The ground-state spin of Mn₁₀ as a 10-site fragment of the face-centred cubic lattice

All 10 sites are Mn³⁺ (s = 2). H = Σ J Sᵢ·Sⱼ over 18 bonds (model values, cm⁻¹):
J = 12 on 2–5, 2–6, 4–5, 4–6, 5–7, 5–9, 6–7, 6–9
J = 6 on 1–2, 2–4, 3–7, 4–8, 7–9, 9–10
J = −4 on 1–3, 2–7, 4–9, 8–10
Without diagonalizing, which total spin from 0 to 20 has the least energy E(S)? M is the total Sᶻ.

Bounds are rounded outwards (lower ones down, upper ones up). Differences and the percentage come from the printed bounds.

Lieb–Mattis fails on the loop 2–4–5–2, with its 3 antiferromagnetic bonds. A best collinear state turns 2, 4, 7, 9 down and frustrates 2–4, 7–9, for an energy −592 + 2×48 = −496 and |M| = 4.

S(A) sums the spins on the sites A, and a ⊗ b → c gives the sizes of two spins and of their sum. In a coupled state Sᵢ acts as gᵢS(A) (projection theorem), with g = 1 at first. Joining A to B adds the energy K times the product S(A)·S(B), where K = Σ J gᵢgⱼ over the bonds between them:
  Align S(1,3,8,10) to 8: g = 1/4, inner bonds −2×4×4 = −32.
  Align S(2,4,7,9) to 8: g = 1/4, inner bonds 2×6×4 − 2×4×4 = 16.
  Align S(5,6) to 4: g = 1/2.
  S(2,4,7,9) with S(5,6), 8 ⊗ 4 → 4: product (20 − 72 − 20)/2 = −36, K = 8×12×(1/4)×(1/2) = 12, energy −432; g scales by (72 − 36)/20 = 9/5 and −4/5.
  S(1,3,8,10) with S(2,4,5,6,7,9), 8 ⊗ 4 → 4: product (20 − 72 − 20)/2 = −36, K = 4×6×(1/4)×(9/20) = 2.7, energy −97.2.
So min E ≤ −32 + 16 − 432 − 97.2 = −545.2, with S = 4. A matrix-product state certifies E(4) ≤ −553.24. Any sector with a lower bound above that is out.

Split H − 42M into solvable pieces, whose minima add up to a lower bound. M′ is a piece's own M:
  6 S₁·S₂ − 18M′ is least at 2 ⊗ 2 → 2: 6×(−3) − 18×2 = −54; likewise S₃·S₇, S₄·S₈ and S₉·S₁₀
  −4 S₁·S₃ is least at 2 ⊗ 2 → 4: 4×(−4) = −16; likewise S₈·S₁₀
  −4 S₂·S₇ is least at 2 ⊗ 2 → 4: 4×(−4) = −16; likewise S₄·S₉
  1.5 S(2,4,5)² − 3M′ is least at spin 0: 1.5×0 − 3×0 = 0; likewise S(2,4,6)², S(5,7,9)² and S(6,7,9)²
  9 S(2,4)·S(5,6) − 18M′ is least at 4 ⊗ 4 → 1: 9×(−19) − 18×1 = −189; likewise S(5,6)·S(7,9)
Bonds in several pieces get their full J: 2×3 = 6 on 2–4; 9 + 3 = 12 on 2–5 (and bonds equivalent by symmetry). The pieces' fields total 18 on 1, 3, 8, 10; 2×18 + 2×3 = 42 on 2, 4, 5, 6, 7, 9. The field missing on single spins costs at most 4×24×2 = 192. Subtract the squares' s(s+1) terms, 108. The sum is −4×54 − 2×16 − 2×16 − 2×189 − 192 − 108 = −958, so at M = S, E(S) ≥ −958 + 42S. That reaches −553.24 at S ≈ 9.64, and excludes S ≥ 10.

A moment bound minimizes ⟨H⟩ requiring only ⟨O†O⟩ ≥ 0 for spin polynomials O of a given degree (at degree 3, scalars and vectors on connected sites), and that S² acts as S(S+1) in the moments used. Optimality adds two facts about a sector's lowest state: ⟨[H, Sᵢ·Sⱼ×Sₖ]⟩ = 0, and ⟨[O, [H, O]]⟩ ≥ 0 for O = Σ c Sᵢ·Sⱼ. Certified bounds on E(S) (costs are for S = 4), with a dash where one wasn't run:
S | multiplets | degree 1 (13 moments, 0.2 s) ≥ | degree 2 (224, 0.2 s) ≥ | + optimality (224, 0.4 s) ≥ | + degree 3 (1141, 2 s) ≥ | trial ≤
0 | 19,845 | −687.81 | −520.77 | – | – | –
1 | 56,925 | −704.79 | −529.67 | – | – | –
2 | 86,725 | −716.82 | −538.14 | – | – | –
3 | 106,050 | −728.29 | −546.29 | −545.97 | −544.90 | −544.80
4 | 113,706 | −739.39 | −554.10 | −553.85 | −553.27 | −553.24
5 | 110,529 | −736.53 | −541.90 | −541.55 | −540.49 | −540.38
6 | 98,945 | −721.50 | −526.81 | – | – | –
7 | 82,215 | −703.78 | −509.01 | – | – | –
8 | 63,645 | −683.28 | −488.42 | – | – | –
9 | 45,957 | −659.86 | −464.88 | – | – | –
The spins not listed are already excluded.

Degree 1 removes none; degree 2 removes S = 0 to 3 and 5 to 9. E(4) is enclosed to 0.03 cm⁻¹ (0.0054% of 553.24). So the ground state has S = 4, as the collinear state suggests. The lowest level of another spin lies between −544.9 + 553.24 = 8.34 and −544.8 + 553.27 = 8.47 cm⁻¹ higher.

Uncertified mean ⟨Sᶻᵢ⟩ at M = S = 4 in the last relaxation (trial state in brackets): 1.77 (1.77) on {1,3,8,10}, −1.49 (−1.49) on {2,4,7,9}, 1.45 (1.45) on {5,6}. Over all sites they add up to M, apart from rounding.